Hooke's atom, between two solvable couplings

Two electrons in ℝ³ have H = ½(p₁² + p₂² + r₁² + r₂²) + V in oscillator units, with V = 8/r at distance r. In atomic units that is ω = 1/64. E is the lowest level with relative angular momentum 0 (a singlet) and an unexcited centre of mass.

Bounds are rounded outwards (lower ones down, upper ones up), and λ's fraction of the way between the solvable couplings is rounded down. Relative errors come from the printed numbers.

Write the state as f(r) times the free exp(−r²/4). On f, H = 3 + K + V, and means ⟨…⟩ have the weight r² exp(−r²/2). Here Krᵏ = k rᵏ − k(k + 1) rᵏ⁻². With V = λ/r and ε = E − 3, f = Σcₖrᵏ needs k(k + 1)cₖ = λcₖ₋₁ + (k − 2 − ε)cₖ₋₂, with c₀ = 1.

To end at degree 4 the series needs ε = 4, and then c₁ = (1/2)λ, c₂ = −2/3 + (1/12)λ², c₃ = −(13/72)λ + (1/144)λ³, c₄ = 1/15 − (5/288)λ² + (1/2880)λ⁴ and c₅ = (89/10800)λ − (7/8640)λ³ + (1/86400)λ⁵. The largest zero of c₅, λ² = 35 + √513, λ ≈ 7.592727, gives the nodeless ground state f ≈ 1 + 3.796r + 4.137r² + 1.669r³ + 0.2198r⁴.

To end at degree 5 the series needs ε = 5, and then c₁ = (1/2)λ, c₂ = −5/6 + (1/12)λ², c₃ = −(17/72)λ + (1/144)λ³, c₄ = 1/8 − (7/288)λ² + (1/2880)λ⁴, c₅ = (43/2160)λ − (11/8640)λ³ + (1/86400)λ⁵ and c₆ = −1/336 + (191/181440)λ² − (1/25920)λ⁴ + (1/3628800)λ⁶. The largest zero of c₆, λ ≈ 10.21769, gives likewise f ≈ 1 + 5.109r + 7.867r² + 4.995r³ + 1.372r⁴ + 0.1343r⁵.

ε(λ) is concave, being a minimum of linear functions, and λ = 8 lies at least 0.15515 of the way from 7.592727 to 10.21769, so ε ≥ 4 + 0.15515 ≥ 4.1551. The two exact states, used as trial states, give the tangents 4 + 0.407273 × 0.400432 ≤ 4.1631 and 5 − 2.21769 × 0.363788 ≤ 4.1933, whose slopes are their means of 1/r. The chord can be rescaled. Give the first problem 0.85 of the relative kinetic energy and 0.821 of the trap, and the second the rest. They use 7.592727(0.85³ × 0.821)^¼ + 10.21769(0.15³ × 0.179)^¼ ≈ 7.9999 of λ, so ε ≥ (11/2)√(0.85 × 0.821) + (13/2)√(0.15 × 0.179) − 3/2 ≥ 4.1596.

At λ = 8 itself, take ε = 4.153, the best from a scan, and stop at degree 5, working with exact coefficients and rounding only for display:
f ≈ 1 + 4r + 4.6412r² + 2.0431r³ + 0.31762r⁴ + 0.0061759r⁵
(K + V − 4.153)f ≈ 0.0008106r⁴ + 0.005231r⁵.
Both are positive, so Barta gives ε ≥ 4.153.
With 4.193 and degree 4:
f ≈ 1 + 4r + 4.6345r² + 2.0253r³ + 0.30196r⁴
(K + V − 4.193)f ≈ −0.0005394r³ − 0.05828r⁴.
Their signs differ everywhere, so the mean energy is lower and ε ≤ 4.193.

⟨Krᵏ⟩ = 0 and ⟨r⟩ = μ = 2√(2/π) ≈ 1.595769 give ⟨r²⟩ = 3, ⟨r³⟩ = 4μ, ⟨r⁴⟩ = 15, ⟨r⁵⟩ = 24μ, ⟨r⁶⟩ = 105, ⟨r⁷⟩ = 192μ and ⟨r⁸⟩ = 945, and so on. So Barta's unrounded f has ⟨f²⟩ ≈ 3054.5, mean 4.153 + 0.0087278 and variance 2.57×10⁻⁵. The series ends at degree 5 with one change of sign at λ ≈ 5.693, where the second level is therefore at least 5, and it rises with λ, so Temple subtracts 2.57×10⁻⁵/(5 − 4.1617278).

Against the estimate ε ≈ 4.16171344 from 14 powers:
method | ε | relative error
chord | ≥ 4.1551 | 0.16%
rescaled chord | ≥ 4.1596 | 0.051%
series of degree 5 | ≥ 4.153 | 0.21%
Temple | ≥ 4.161697 | 0.00040%
better tangent | ≤ 4.1631 | 0.033%
series of degree 4 | ≤ 4.193 | 0.75%
mean of Barta's f | ≤ 4.161728 | 0.00035%
Hence 7.161697 ≤ E ≤ 7.161728.